Width of the third band of the optical superlattice 10 cos 4x − 15 cos 6x

An atom on the infinite line has H = −d²/dx² + V with V = 10 cos 4x − 15 cos 6x, of period π, in recoil units. Bound the width of band 3, counting the lowest as 1.

Bounds are rounded outwards (lower ones down, upper ones up). Percentages, and bounds on the width for this V, come from the printed numbers.

V is even, so by Floquet theory gap n lies between the levels aₙ and bₙ that grow out of cos nx and sin nx. Band 3 runs from max(a₂, b₂) to min(a₃, b₃), and bounding all four as below shows that these are a₂ and a₃. Subdividing the period proves V ≥ v = −21, against −25 from the amplitudes alone.

a₂ is the second level among 1, cos 2x, cos 4x, …, where
V × 1 = 10 cos 4x − 15 cos 6x
V cos 2x = 5 cos 2x − 7.5 cos 4x + 5 cos 6x − 7.5 cos 8x
V cos 4x = 5 − 7.5 cos 2x + 5 cos 8x − 7.5 cos 10x
V cos 6x = −7.5 + 5 cos 2x + 5 cos 10x − 7.5 cos 12x
V cos 8x = −7.5 cos 2x + 5 cos 4x + 5 cos 12x − 7.5 cos 14x
Twice the mean of f(H − E)g, for f and g up to cos 8x, is the matrix

  [−2E, 0, 10, −15, 0]
  [0, 9 − E, −7.5, 5, −7.5]
  [10, −7.5, 16 − E, 0, 5]
  [−15, 5, 0, 36 − E, 0]
  [0, −7.5, 5, 0, 64 − E]

At E = 5.562 its pivots in Gaussian elimination (exact in sign) are −11.1, 3.44, 3.07, 41.2 and −0.0636. As two are negative, min–max gives a₂ < 5.562. On the omitted waves H − E ≥ q² + v − E, where q ≥ 10 is the wave number. So the Schur complement is at least the matrix minus Σ uuᵀ/(q² + v − E), with u each wave's column of couplings. For the lower bound take E = 5.482:

omitted | u | denominator
cos 10x | (0, 0, −7.5, 5, 0) | 100 − 21 − 5.482 = 73.518
cos 12x | (0, 0, 0, −7.5, 5) | 144 − 21 − 5.482 = 117.518
cos 14x | (0, 0, 0, 0, −7.5) | 196 − 21 − 5.482 = 169.518

The entries that change are
(3, 3): 10.518 − 56.25/73.518 ≈ 9.75288
(3, 4): 0 + 37.5/73.518 ≈ 0.51008
(4, 4): 30.518 − 25/73.518 − 56.25/117.518 ≈ 29.69930
(4, 5): 0 + 37.5/117.518 ≈ 0.31910
(5, 5): 58.518 − 25/117.518 − 56.25/169.518 ≈ 57.97344

The pivots become −11.0, 3.52, 2.88, 40.9 and 0.0688. As only one is negative, a₂ ≥ 5.482.

a₃ is the second level among cos x, cos 3x, cos 5x, …, where
V cos x = 5 cos 3x − 2.5 cos 5x − 7.5 cos 7x
V cos 3x = 5 cos x − 7.5 cos 3x + 5 cos 7x − 7.5 cos 9x
V cos 5x = −2.5 cos x + 5 cos 9x − 7.5 cos 11x
V cos 7x = −7.5 cos x + 5 cos 3x + 5 cos 11x − 7.5 cos 13x
V cos 9x = −7.5 cos 3x + 5 cos 5x + 5 cos 13x − 7.5 cos 15x
Up to cos 9x the matrix is

  [1 − E, 5, −2.5, −7.5, 0]
  [5, 1.5 − E, 0, 5, −7.5]
  [−2.5, 0, 25 − E, 0, 5]
  [−7.5, 5, 0, 49 − E, 0]
  [0, −7.5, 5, 0, 81 − E]

At E = 5.712 its pivots are −4.71, 1.09, 14.2, 46.5 and −0.0612. As two are negative, a₃ < 5.712. For the lower bound take E = 5.708:

omitted | u | denominator
cos 11x | (0, 0, −7.5, 5, 0) | 121 − 21 − 5.708 = 94.292
cos 13x | (0, 0, 0, −7.5, 5) | 169 − 21 − 5.708 = 142.292
cos 15x | (0, 0, 0, 0, −7.5) | 225 − 21 − 5.708 = 198.292

The entries that change are
(3, 3): 19.292 − 56.25/94.292 ≈ 18.6954
(3, 4): 0 + 37.5/94.292 ≈ 0.3977
(4, 4): 43.292 − 25/94.292 − 56.25/142.292 ≈ 42.6316
(4, 5): 0 + 37.5/142.292 ≈ 0.2635
(5, 5): 75.292 − 25/142.292 − 56.25/198.292 ≈ 74.8326

The pivots become −4.71, 1.10, 13.6, 46.0 and 0.203. As only one is negative, a₃ ≥ 5.708.

So 0.146 ≤ a₃ − a₂ ≤ 0.23. With other numbers of waves in each sector:

waves | a₂ | a₃ | uncertainty/width | time
2 | [−6, 10] | [3.1, 6.3] | 9189% | 7 ms
3 | [5.26, 5.96] | [5.53, 6.11] | 613% | 7 ms
4 | [5.25, 5.96] | [5.57, 6.07] | 579% | 2 ms
5 | [5.482, 5.562] | [5.7089, 5.7118] | 40% | 7 ms
6 | [5.5000, 5.5033] | [5.7092, 5.7106] | 2.2% | 7 ms
7 | [5.5002, 5.5020] | [5.7092, 5.7106] | 1.5% | 2 ms
8 | [5.50045, 5.50064] | [5.7094071, 5.7094112] | 0.093% | 11 ms
9 | [5.5004688, 5.5004742] | [5.7094073, 5.7094088] | 0.0033% | 4 ms
10 | [5.50046909, 5.50046986] | [5.70940743, 5.70940810] | 0.00069% | 15 ms

The width therefore lies in [0.20893757, 0.20893901], about 4.2% of the free value 9 − 4. Against a₃ ≈ 5.709407 (from a more precise calculation), the upper bound from five waves, 5.711721, is 0.002314 too high and the lower one, 5.708938, is 0.000469 too low. Using the smallest denominator throughout would leave it 0.001944 too low. Aronszajn's projection of V − v on the same waves leaves it 0.000363 too low.

A band's Wannier function is centred on x = 0 if its two edges have the same parity, and on π/2 otherwise (Kohn, Zak). Certified with up to 24 waves, and rounded outwards:

band | bottom | top | centre
1 | a₀ ≥ −6.25 | b₁ ≤ −6.13 | π/2
2 | a₁ ≥ −5.67 | b₂ ≤ −5.53 | π/2
3 | a₂ ≥ 5.50 | a₃ ≤ 5.71 | 0
4 | b₃ ≥ 15.45 | b₄ ≤ 17.87 | 0
5 | a₄ ≥ 19.41 | a₅ ≤ 24.19 | 0

Changing one amplitude:

amplitude of cos 6x | width of band 3
15 | [0.208, 0.209]
0 | [2.45, 2.46]
−7.5 | [0.816, 0.817]
−15 | [0.208, 0.209]
−30 | [0.0113, 0.0114]
−45 | [0.000772, 0.000773]